Temple and Schur bounds for Mn₄ as a square

All 4 sites are Mn³⁺ (s = 2). H = Σ J Sᵢ·Sⱼ over 4 bonds (model values, cm⁻¹):
J = 25 on 1–4
J = 22 on 2–3
J = 20 on 1–2
J = 16 on 3–4
Bound E(S), the lowest energy of total spin S, and find the ground state's spin.

Bounds are rounded outwards (lower ones down, upper ones up), and the squared elements w and the terms of Schur's sum are rounded up. Errors and differences come from the printed numbers.

With S(…) summing spins, H is H₀ = 20 S(1,3)·S(2,4) plus V = 5 S₁·S₄ + 2 S₂·S₃ − 4 S₃·S₄. If S(1,3) and S(2,4) have spins a and b, H₀ has Kambe's levels ε = −10 a(a+1) − 10 b(b+1) + 10 S(S+1). Piece by piece,
  5 S₁·S₄ ≥ −5×2×(2 + 1) = −30
  2 S₂·S₃ ≥ −2×2×(2 + 1) = −12
  −4 S₃·S₄ ≥ −4×2×2 = −16
So V ≥ −30 − 12 − 16 = −58.

By Weyl, a sector's nth level is at least its nth ε − 58; ρ is this bound for n = 2. Its first Kambe state has ⟨H⟩ = η ≥ E, where each bond of V adds J × projection factors × the dot product of the groups it joins. V's squared elements w to other states follow from 6j symbols, and only nonzero ones are listed. Temple gives E ≥ η − Σw/(ρ − η) if η < ρ. The Schur complement gives E ≥ L if L < ρ and Σ w/(ε − 58 − L) ≤ η − L.

S = 0, 5 multiplets: (a, b) = (4, 4) at ε = −400, (3, 3) at −240, (2, 2) at −120, (1, 1) at −40, …
  η = −400 + 5×(1/2)×(1/2)×(−20) + 2×(1/2)×(1/2)×(−20) − 4×(1/2)×(1/2)×(−20) = −415, and ρ = −298.
  To (3, 3) at −240: w = (5 + 2 + 4)²×9/7 < 155.58
  Temple: E ≥ −415 − 155.58/117 ≥ −416.330.
  Schur: L = −416.315 works, as 155.58/118.315 ≤ 1.31497 ≤ 1.315.

S = 1, 12 multiplets: (a, b) = (4, 4) at ε = −380, (3, 4) at −300, (4, 3) at −300, (3, 3) at −220, …
  η = −380 + 5×(1/2)×(1/2)×(−19) + 2×(1/2)×(1/2)×(−19) − 4×(1/2)×(1/2)×(−19) = −394.25, and ρ = −358.
  To (3, 4) at −300: w = (5 − 2 + 4)²×5/16 < 15.313
  To (4, 3) at −300: w = (5 − 2 − 4)²×5/16 = 0.3125
  To (3, 3) at −220: w = (5 + 2 + 4)²×135/112 < 145.85
  Temple: E ≥ −394.25 − 161.4755/36.25 ≥ −398.705.
  Schur: L = −395.9 works, as 15.313/37.9 + 0.3125/37.9 + 145.85/117.9 ≤ 0.40404 + 0.00825 + 1.23707 = 1.64936 ≤ 1.65.

S = 2, 16 multiplets: (a, b) = (4, 4) at ε = −340, (3, 4) at −260, (4, 3) at −260, (2, 4) at −200, …
  η = −340 + 5×(1/2)×(1/2)×(−17) + 2×(1/2)×(1/2)×(−17) − 4×(1/2)×(1/2)×(−17) = −352.75, and ρ = −318.
  To (3, 4) at −260: w = (5 − 2 + 4)²×99/112 < 43.313
  To (4, 3) at −260: w = (5 − 2 − 4)²×99/112 < 0.88393
  To (3, 3) at −180: w = (5 + 2 + 4)²×825/784 < 127.33
  Temple: E ≥ −352.75 − 171.52693/34.75 ≥ −357.687.
  Schur: L = −355.032 works, as 43.313/37.032 + 0.88393/37.032 + 127.33/117.032 ≤ 1.16962 + 0.02387 + 1.088 = 2.28149 ≤ 2.282.

Diagonalization certifies −415.94161 ≤ E(0) ≤ −415.94160. Errors from that upper end, relative to η − E ≈ −415 + 415.9416 = 0.9416, with Schur and Ritz keeping the lowest Kambe states exactly:
  Weyl: ≥ −458 (4467%)
  Temple: ≥ −416.330 (41%)
  1 state: ≥ −416.315 (40%), ≤ −415 (100%)
  2 states: ≥ −415.9438 (0.23%), ≤ −415.9319 (1.0%)
  3 states: ≥ −415.94162 (<0.01%), ≤ −415.94152 (<0.01%)

For other spins Weyl gives E(3) ≥ −338 from (4, 4), E(4) ≥ −258 from (4, 4), E(5) ≥ −158 from (4, 4), and no less for the rest. So S = 0 is lowest, by between −395.9 + 415.9416 = 20.0416 and −394.25 + 415.94161 = 21.69161 cm⁻¹.